Ground state of 28 particles with the Coulomb repulsion 1/r in a 2D harmonic trap

28 identical classical particles move in 2 dimensions, each with the energy U = ρ²/2 at distance ρ from the centre. Each of the 378 pairs adds v = 1/r, with r the straight-line distance. Enclose the lowest energy E₀ over all configurations.

Bounds are rounded outwards (lower ones down, upper ones up). Gaps come from the printed bounds.

The tangent in r² at r = 3.04 gives v ≥ 0.49342 − 0.017798r² (rounded outwards). As Σ_pairs r² ≤ 28 Σρ², each particle is left with U − 0.498344ρ² ≥ 0, and E₀ ≥ 186.5. A regular 28-gon at ρ = 2.49 has the distances 0.558, 1.108, 1.645, 2.161, 2.65, 3.105, 3.521, 3.894, 4.217, 4.487, 4.701, 4.855, 4.949, 4.98. Unrounded, they give v = 1.793, 0.9024, 0.6080, 0.4628, 0.3774, 0.3221, 0.2840, 0.2568, 0.2372, 0.2229, 0.2127, 0.2060, 0.2021, 0.2008, with U = 3.10005, so E₀ ≤ 260.1.

The best of 600 numerical descents (2-fold rotation symmetry), with its particles grouped by ρ, and with distances and energies from the unrounded positions:
particles | ρ | azimuths φ (°) | nearest r | ΣU | Σv within
4 | 0.73 to 0.77 | 40 129 220 309 | 1.058 | 1.127 | 5.102
10 | 1.67 to 1.88 | 1 37 73 109 145 181 217 253 289 325 | 1.09 to 1.12 | 16.025 | 21.529
14 | 2.86 to 2.95 | 0 25 52 77 102 128 155 180 205 232 257 282 308 335 | 1.15 to 1.25 | 59.413 | 29.603
Pairs between rows add 23.453 (1 with 2), 19.555 (1 with 3), 53.888 (2 with 3). The total, verified and rounded up, gives E₀ ≤ 229.695.

Let K(x, x′) = Σ_m K_m(ρ, ρ′) cos m(φ − φ′). If each K_m is a positive semidefinite form in a few functions of ρ, then Σ_ij K, with i = j included, is a sum of squares. Subtracting it and sharing the one-body terms among the pairs gives E₀ ≥ 378 min [v − 2K(x, x′) + W(x) + W(x′)] with W = [U − K(x, x)]/27. With functions adapted to the trial configuration above, a semidefinite program picks K at sampled positions, and the minimum is then bounded rigorously on small cells, and far out by the growth of U. Its dual, the relaxed optimum, is a pair distribution that no configuration need have. The table gives its (uncertified) particle count and mean ρ in zones cut midway between the rows above. Gaps are relative to 28a|v′(a)| = 24.6, with a = 1.14 the median nearest distance.
functions for m = 0, 1, … | relaxed optimum | lower bound | gap | seconds
4 2 2 1 1 | 6.74 at 0.99, 11.17 at 2.21, 10.09 at 2.76 | 217.9 | 48% | 3.8
5 3 3 2 2 1 1 1 | 4.71 at 0.88, 7.71 at 1.83, 15.58 at 2.71 | 225.26 | 18% | 4.6
6 5 4 4 3 3 3 2 2 1 1 1 | 3.25 at 0.73, 9.75 at 1.65, 15 at 2.85 | 228.945 | 3.0% | 7.2
8 7 6 6 6 5 5 4 4 3 3 2 2 2 1 1 1 1 | 4.23 at 0.78, 9.64 at 1.79, 14.13 at 2.9 | 229.574 | 0.49% | 10
11 9 9 8 8 8 7 7 6 6 5 5 4 4 4 3 3 3 2 2 2 1 1 1 | 4.01 at 0.75, 9.83 at 1.78, 14.16 at 2.9 | 229.605 | 0.37% | 29

A harmonic costs nothing on a thin ring where its own sum vanishes. On the trial's largest row, the unrounded angles give Σ_ij cos m(φ − φ′) = 0, 0.002, 0, 0.14, 0, 0.03, 0, 0.04, 0, 0.83, 0, 0.07, 0, 192.18 for m = 1 to 14. Most of the best kernel's gap of 0.090 is lost in passing from sampled positions to whole cells.

The number n of particles with ρ < 2.375 is 14 in the trial and 13.84 in the best kernel's relaxed optimum. Once n is fixed, pairs with two, one or no particles there can have separate minima. For n = 14 a new kernel gives 91 × 0.607947 + 196 × 0.607449 + 91 × 0.606979 ≥ 229.618. One more kernel is made for n = 0 to 13 together and one for n = 15 to 28 together (97 s in all), and each n takes the best bound from any kernel, the earlier ones included:
n | E, at least
0 to 11 | 229.768
12 | 229.708
13 | 229.648
14 | 229.618
15 | 229.653
16 | 229.699
17 to 28 | 229.744
Bounds above 229.695 rule out all but n = 13 to 15 for a ground state. In all, 229.618 ≤ E₀ ≤ 229.695, a gap of 0.31% against the tangent's 176%.